Exactly solvable pieces for the spin-1/2 Heisenberg model on the bilayer breathing kagome lattice, J = (1, 1/2, 2/3)

Spins 1/2 sit on the infinite bilayer breathing kagome lattice. Its 2D cell has six sites (A1 to A6), and A2(1,−1) is A2 shifted by (1,−1) cells. Each cell's 15 bonds form three symmetry classes:
class 1, J₁ = 1: A1–A2, A1–A3, A2–A3, A4–A5, A4–A6, A5–A6 (in a layer, making triangles)
class 2, J₂ = 1/2: A1–A2(1,−1), A1–A3(0,−1), A2–A3(−1,0), A4–A5(0,−1), A4–A6(1,−1), A5–A6(1,0) (in a layer, making triangles)
class 3, J₃ = 2/3: A1–A4, A2–A6, A3–A5 (rungs, making dimers)
H = Σ J Sᵢ·Sⱼ counts each bond once, with ħ = 1. Bound the ground-state energy per site, e.

Decimal bounds are rounded outwards (lower ones down, upper ones up). Gaps and percentages come from the printed numbers.

Let cₖ be the mean of ⟨S·S⟩ over class k. The classes have 1, 1 and 1/2 bonds per site, so e = c₁ + (1/2)c₂ + (1/3)c₃. An operator inequality on a small piece, averaged over its symmetry copies, constrains c₁, c₂ and c₃ in any state. Minimizing e under such constraints gives a lower bound. A piece's sites are numbered as listed, and a sum of spins shares its letter with its quantum number.

Single bonds allow −3/4 ≤ c₁, c₂, c₃ ≤ 1/4, so e ≥ −11/8, with the optimum c = (−3/4, −3/4, −3/4).

Stars.
(a) On the three-arm star {A1, A2, A3, A4}, K = S₂+S₃+S₄ and T = S₁+K give S₁·K = (1/2)T(T+1) − (1/2)K(K+1) − 3/8, with minimum −5/4 at (K, T) = (3/2, 1) (next −3/4 at (1/2, 0), then 1/4 at (1/2, 1)). Its bonds 1–2, 1–3 (class 1) and 1–4 (class 3) give 2c₁ + c₃ ≥ −5/4, which the last optimum's −9/4 violates.
(b) On the four-arm star {A1, A2, A3, A3(0,−1), A2(1,−1)}, K = S₂+S₃+S₄+S₅ and T = S₁+K give S₁·K = (1/2)T(T+1) − (1/2)K(K+1) − 3/8, with minimum −3/2 at (K, T) = (2, 3/2) (next −1 at (1, 1/2), then 0 at (0, 1/2)). Its bonds 1–2, 1–3 (class 1) and 1–4, 1–5 (class 2) give 2c₁ + 2c₂ ≥ −3/2, which the last optimum's −3 violates.
(c) The four-arm star {A1, A2, A3, A4, A3(0,−1)} has the levels of (b). Its bonds 1–2, 1–3 (class 1), 1–5 (class 2) and 1–4 (class 3) give 2c₁ + c₂ + c₃ ≥ −3/2, which the last optimum's −3 violates.
By (a), (b) and (c), e = (1/6)(2c₁ + c₃) + (1/6)(2c₁ + 2c₂) + (1/6)(2c₁ + c₂ + c₃) ≥ −5/24 − 1/4 − 1/4 = −17/24, now at c = (−1/2, −1/4, −1/4).

Simplices.
(d) On the triangle {A1, A2, A3}, T = S₁+S₂+S₃ gives S₁·S₂ + S₁·S₃ + S₂·S₃ = (1/2)T(T+1) − 9/8, with minimum −3/4 at T = 1/2 (next 3/4 at 3/2). Its three bonds of class 1 give 3c₁ ≥ −3/4, which the last optimum's −3/2 violates.
The new optimum also rests on a piece of an earlier kind.
(e) The three-arm star {A1, A4, A3(0,−1), A2(1,−1)} has the levels of (a). Its bonds 1–3, 1–4 (class 2) and 1–2 (class 3) give 2c₂ + c₃ ≥ −5/4, which the last optimum's −3/4 satisfies.
By (e), (c) and (d), e = (1/6)(2c₂ + c₃) + (1/6)(2c₁ + c₂ + c₃) + (2/9)(3c₁) ≥ −5/24 − 1/4 − 1/6 = −5/8, now at c = (−1/4, −1/4, −3/4).

Complete multipartite pieces gain nothing, as c = (−1/4, −1/4, −3/4) still satisfies both inequalities kept for these pieces: 2c₁ + 2c₃ ≥ −2, from equal weights on the square {A1, A5, A3, A4} (opposite corners first); and 2c₂ + 2c₃ ≥ −2, from equal weights on the square {A1, A5(0,−1), A4, A3(0,−1)} (opposite corners first).

Pieces with weighted inner bonds.
(f) On the tailed triangle {A1, A4, A2, A3}, K = S₃+S₄, L = S₂+K and T = S₁+L give 2S₁·L + S₃·S₄ = T(T+1) − L(L+1) + (1/2)K(K+1) − 3/2, with minimum −9/4 at (K, L, T) = (0, 1/2, 0) and (1, 3/2, 1) (next −5/4 at (1, 1/2, 0)). Its bonds 1–3, 1–4, 3–4 (class 1) and 1–2 (class 3), counted with their weights, give 5c₁ + 2c₃ ≥ −9/4, which the last optimum's −11/4 violates.
(g) On the 6-site piece {A1, A4, A2, A3, A3(0,−1), A2(1,−1)}, K = S₃+S₄, L = S₅+S₆, M = S₂+K+L and T = S₁+M give 2S₁·M + S₅·S₆ + S₃·S₄ = T(T+1) − M(M+1) + (1/2)L(L+1) + (1/2)K(K+1) − 9/4, with minimum −3 at (K, L, M, T) = (0, 0, 1/2, 0), (0, 1, 3/2, 1) and (1, 1, 5/2, 2) (next −2 at (0, 1, 1/2, 0) and (1, 1, 3/2, 1)), up to swapping like groups of sites. Its bonds 1–3, 1–4, 3–4 (class 1), 1–5, 1–6, 5–6 (class 2) and 1–2 (class 3), counted with their weights, give 5c₁ + 5c₂ + 2c₃ ≥ −3, which the last optimum's −4 violates.
By (d), (f) and (g), e = (1/18)(3c₁) + (1/15)(5c₁ + 2c₃) + (1/10)(5c₁ + 5c₂ + 2c₃) ≥ −1/24 − 3/20 − 3/10 = −59/120, now at c = (−1/4, −3/20, −1/2).

Trial states give upper bounds.
Point the spins in a plane, with A1 at 0°, A2 at 120°, A3 at 240°, A4 at 180°, A5 at 60°, A6 at 300° in every cell. Then c₁ = (1/4)cos 120°, c₂ = (1/4)cos 120° and c₃ = (1/4)cos 180°, so e ≤ −13/48 < −0.2708.
Put A3, A4 and A6 down and A1, A2 and A5 up in every cell. Then 4 of 6, 4 of 6 and 3 of 3 bonds are antiparallel, so c = (−1/12, −1/12, −1/4) and e ≤ −5/24 < −0.2083.
On each antiparallel bond of class 1 or 3, with i up and j down, now apply exp(−2iθ SˣᵢSʸⱼ), and write s = sin θ, u = cos θ. These gates commute, and a partner of spin S shortens a site's mean spin by u^(2S). Summing 2S over a site's partners gives m = 2 (A1, A2, A4, A6) and 3 (A3, A5). With g = uᵐ⁻¹, a gated bond's ⟨S·S⟩ is multiplied by gᵢgⱼ + s(gᵢ + gⱼ), and any other's by u^(2S) for each partner that its ends don't share:
  c₁ = (1/12)u² − (1/6)u³ − (1/6)su − (1/6)su²
  c₂ = (1/12)u⁴ − (1/6)u⁵
  c₃ = −(1/6)u² − (1/12)u⁴ − (1/3)su − (1/6)su²
At s = 0.44, c ≈ (−0.1785, −0.0431, −0.3794) and e ≤ −0.3265.
Or isolate the bonds {A1, A2} and {A4, A6} and the bond {A3, A5}, repeated in every cell. Rotation-averaged ground states make all other bonds vanish. So e ≤ (−2 × 3/4 − 1/2)/6 = −1/3 < −0.3333.

Each row keeps the pieces above it, except in the last column. Gaps run from the exact fractions above to the −1/3 of the product of pieces, relative to its magnitude.
pieces added | inequalities kept for these pieces (the strongest for each left side) | e ≥ | gap | e ≥ from these and single bonds
single bonds | 6 | −1.3750 | 313% | −1.3750
stars | 13 | −0.7084 | 113% | −0.7084
simplices | 2 | −0.6250 | 88% | −0.6250
complete multipartite pieces | 2 | −0.6250 | 88% | −1.2084
pieces with weighted inner bonds | 26 | −0.4917 | 48% | −0.5084
The last column also rests on:
  3c₂ ≥ −3/4, from equal weights on the triangle {A1, A3(0,−1), A2(1,−1)}
  3c₁ + 3c₂ ≥ −3/2, from weights 1 (1–2, 1–3, 1–4, 1–5, 2–3, 4–5) on the bow tie {A1, A2, A3, A3(0,−1), A2(1,−1)}
  for simplices, e = (1/3)c₃ + (1/6)(3c₂) + (1/3)(3c₁) ≥ −1/4 − 1/8 − 1/4 = −5/8
  for complete multipartite pieces, e = (2/3)c₁ + (1/2)c₂ + (1/6)(2c₁ + 2c₃) ≥ −1/2 − 3/8 − 1/3 = −29/24
  for pieces with weighted inner bonds, e = (1/10)(5c₁ + 2c₃) + (1/18)(3c₁ + 3c₂) + (1/15)(5c₁ + 5c₂ + 2c₃) ≥ −9/40 − 1/12 − 1/5 = −61/120
Of the inequalities kept in all rows together, 32 aren't printed above, as no bound in the table needs them.

So −0.4917 ≤ e ≤ −0.3333. The product of pieces, with c = (−1/4, 0, −1/4), leaves slack 0 in (d), 1/2 in (f) and 5/4 in (g). Multiplied by 1/18, 1/15 and 1/10, that is 0%, 21% and 79% of the gap of 19/120. With e ≤ −1/3, single bonds and the lettered inequalities force −0.250 ≤ c₁ ≤ 0.042; −0.567 ≤ c₂ ≤ 0.167.

Varying J₃ alone also uses:
  3c₂ ≥ −3/4, as above
The bound is then a broken line:
J₃ | optimal c | e ≥
0 to 2/5 | (−1/4, −1/4, −1/4) | −3/8 − (1/8)J₃
2/5 to 4/5 | (−1/4, −3/20, −1/2) | −13/40 − (1/4)J₃
4/5 to 2 | (−3/20, −3/20, −3/4) | −9/40 − (3/8)J₃